A Delsarte–Yudin test of a Reed–Solomon code of length 2 and dimension 2 over GF(9) with all antipodes as a ground state of 1/r on S¹⁵

N = 162 classical particles lie on the unit sphere in ℝ¹⁶, and r is the chord between two. The energy E sums 1/r over all 13041 pairs, and E₀ is its minimum. The candidate is the values of all polynomials of degree below 2 over GF(9) at 2 fixed points, with each symbol replaced by a vertex of a regular simplex in ℝ⁸ centred at 0 and the whole vector normalized, together with their negatives.

Bounds are rounded outwards (lower ones down, upper ones up). Unlike other decimals, differences from a bound (also as percentages) use its printed value.

Words that differ in w places have the inner product 1 − (9/16)w. Any 2 symbols determine a word, so inclusion–exclusion counts its partners as 16 at w = 1, 64 at w = 2. The negatives repeat each count with the opposite sign.

With t = x·y = 1 − r²/2, a pair has f(t) = 1/(2 − 2t)^(1/2). The zonal polynomials of S¹⁵ are P₁ = t, P₂ = (16t² − 1)/15, P₃ = (6t³ − t)/5, P₄ = (120t⁴ − 36t² + 1)/85, P₅ = (88t⁵ − 40t³ + 3t)/51, … Decimals are calculated from unrounded values, and then rounded.
t | partners n | f | P₂ | P₃ | P₄ | P₅
−1 | 1 | 0.5 | 1 | −1 | 1 | −1
−7/16 | 16 | 0.589768 | 11/80 | −133/10240 | −12241/696320 | 27377/2228224
−1/8 | 64 | 0.666667 | −1/20 | 29/1280 | 239/43520 | −409/69632
1/8 | 64 | 0.755929 | −1/20 | −29/1280 | 239/43520 | 409/69632
7/16 | 16 | 0.942809 | 11/80 | 133/10240 | −12241/696320 | −0.012286
So E/N = ½ Σ n f = 58.0337. The candidate's structure factors S_k = 1 + Σ n P_k are S₁ = 0, S₂ = 0, S₃ = 0, S₄ = 9315/4352, S₅ = 0, so it's a 3-design. Any configuration's S_k are sums of squares, and for h = Σ c_k P_k,
2E/N = 162c₀ − h(1) + Σ n (f − h) + Σ_(k≥1) c_k S_k.
A bound needs h ≤ f and c₁, c₂, … ≥ 0.

In an ideal 4-design, the 161 partners would have Σt = −1, Σt² = 73/8, Σt³ = −1, Σt⁴ = 11/16. Radau quadrature puts them at −1 and the roots of 234t² + 22t − 13, that is at −1, −0.2874, 0.1933, with weights 0.1, 66.58, 94.32. Let h touch f nearby. The divided differences of f at −1, −1/4, −1/4, 1/5, 1/5 are
order 0: 0.5, 0.632456, 0.632456, 0.790569, 0.790569
order 1: 0.176607, 0.252982, 0.351364, 0.494106
order 2: 0.101833, 0.218627, 0.317204
order 3: 0.0973279, 0.21906
order 4: 0.101444
Newton's products expand as
t + 1 = 1 + P₁
(t + 1)(t + 1/4) = 5/16 + (5/4) P₁ + (15/16) P₂
(t + 1)(t + 1/4)² = 5/32 + (35/48) P₁ + (45/32) P₂ + (5/6) P₃
(t + 1)(t + 1/4)²(t − 1/5) = 11/768 + (1/6) P₁ + (135/256) P₂ + (13/12) P₃ + (17/24) P₄
So h = 0.725091 + 0.391774 P₁ + 0.285832 P₂ + 0.191004 P₃ + 0.071856 P₄. The slack f − h = (t + 1)(t + 1/4)²(t − 1/5)² f⁽⁵⁾(ξ)/120 is nonnegative, like every derivative of f. Hence E₀/N ≥ (162c₀ − h(1))/2 ≈ (162 × 0.725091 − 1.66556)/2, and
57.899 ≤ E₀/N ≤ 58.034.

These bounds differ by 0.135, which is 31% of the 0.433 saved over random positions. Of the slack, 3.1% comes from t = −7/16, 2.8% from t = −1/8, 2.2% from t = 1/8, 34.6% from t = 7/16 and 57.3% from S₄. The candidate is not a ground state: numerical descent reaches a verified E/N ≤ 57.921, which is below the candidate's E/N by 0.113, or 84% of the gap. So 57.899 ≤ E₀/N ≤ 57.921.

Lower degrees give 56.7 (degree 1, contacts at −0.006), 57.43 (degree 2, contacts at −1, 0.051) and 57.89 (degree 3, contacts at −0.294, 0.191).